Jaynes–Cummings–Hubbard model on the two-leg ladder at filling 1/2

Each site of the infinite two-leg ladder holds any number of photons a, and one two-level atom with lowering operator σ, so that n = a†a + σ†σ counts excitations. A site has 2 leg bonds and 1 rung bond.
H = −Σ_leg K_ij − ½ Σ_rung K_ij + Σ u_i, with K_ij = a_i†a_j + h.c. and u = −20(a†σ + σ†a).
Bound e, the lowest energy per site at mean density ⟨n⟩ = 1/2.

Bounds and percentage ranges are rounded outwards (lower ends down, upper ends up). Gaps and other percentages come from the printed numbers.

Anderson's bound writes H as a sum of overlapping cluster Hamiltonians h, each at least its lowest level. A chemical potential handles the density: replacing u by v = u + 19.5n shifts e by 9.75. Each h conserves N = Σ n, so small N can be diagonalized (levels at or near the minimum are rounded down, to certified floors). For the tail of large N, h is bounded by a sum of one-site floors, since ±K_ij ≤ n_i + n_j, and a tangent to the lower polariton, −20√n, gives u ≥ −45/4 − (80/9)n.
A leg bond has h = −K₁₂ + 0.4(v₁ + v₂). On |σ, σ⟩, |a, σ⟩, |a, a⟩, |aσ, 0⟩, |a², 0⟩ (symmetrized) it is [15.6, −8√2, 0, 0, 0; −8√2, 15.6, −8√2, −1, 0; 0, −8√2, 15.6, 0, −2; 0, −1, 0, 15.6, −8√2; 0, 0, −2, −8√2, 15.6]. For N = 0…2 the lowest levels are 0, −0.7157, −0.698. For whole n the floor is (146/45)n − 4.5 ≥ 3n − 4.5 on each end, so h ≥ 3N − 9, which is at least 0 from N = 3 on.
A rung bond has 1/2 times the h of a leg bond.
So e ≥ −9.75 − 0.7157 + 1/2 × (−0.3579) ≥ −10.645.

Trial states bound e from above. The best Gutzwiller product of one-site states that was found has probabilities P(0), P(1), … ≈ 0.505, 0.490, 0.005, <0.001, … with |⟨a⟩| = 0.42 and |⟨σ⟩| = 0.37. From its unrounded amplitudes, on-site energy −9.9341 and hopping −0.4386 give e ≤ −10.372. Products of clusters of 2 sites, holding 1/2 of the leg bonds, give −10.390. Matrix-product states of bond dimension 2, 4, 8 and 12 give −10.401, −10.423, −10.424 and −10.425.

In the table, a cluster's bonds first have equal weights within a class, each with its share of its ends. Then each u, n and bond gets its own weight. The chemical potential is optimized for every entry. Sectors up to the listed N (lower for a row's smaller clusters) are certified one by one, on symmetric states, which hold the lowest level by Perron–Frobenius. A star is all the bonds at one site. A double star is a bond and every bond that touches it. 'With all neighbours' adds every adjacent site, and all bonds among them. An asterisk means that the tail's floor is reached, so a higher N could do better. Gaps from the reweighted bounds to −10.425 are relative to T = 0.485, the size of the hopping energy in the matrix-product state.
clusters | sites | N ≤ | states in the largest sector | e ≥ (equal) | e ≥ (reweighted) | gap | seconds
bonds | 2, 2 | 18 | 37 | −10.645 | −10.645 | 45% | 0.09
pairs of adjacent bonds of one class + rung bonds | 3, 2 | 5 | 56 | −10.530 | −10.528 | 21% | 0.2
stars | 4 | 12 | 2481 | −10.488 | −10.488 | 13% | 0.9
4-rings | 4 | 6 | 161 | −10.545 | −10.545 | 25% | 0.09
double stars | 6, 6 | 13 | 104910 | −11.385* | −10.462* | 7.6% | 43
two 4-rings on one bond | 6 | 11 | 23496 | −10.471 | −10.464 | 8.0% | 3
bonds with all neighbours | 6, 6 | 13 | 104910 | −10.476 | −10.462* | 7.6% | 44

For the bonds with all neighbours, leaving the weights of n, of u or of the bonds unoptimized gives −10.467, −10.467 or −10.475. With all weights free, also making equivalent sites agree on every P(n) up to n = 4 gives −10.461. Thus −10.461 ≤ e ≤ −10.425, and the Gutzwiller bound is too high by 10% to 19% of T.

With the hopping scaled by s, using reweighted stars:
s | e ≥ | Gutzwiller e ≤
1/4 | −10.110 | −10.081
1/2 | −10.229 | −10.170
3/4 | −10.355 | −10.267
5/4 | −10.628 | −10.486
3/2 | −10.775 | −10.609
2 | −11.085 | −10.881
As e is concave in s, the true hopping energy at s = 1 is at least (−11.085 + 10.425)/1 = −0.66 and at most (−10.425 + 10.11)/0.75 = −0.42.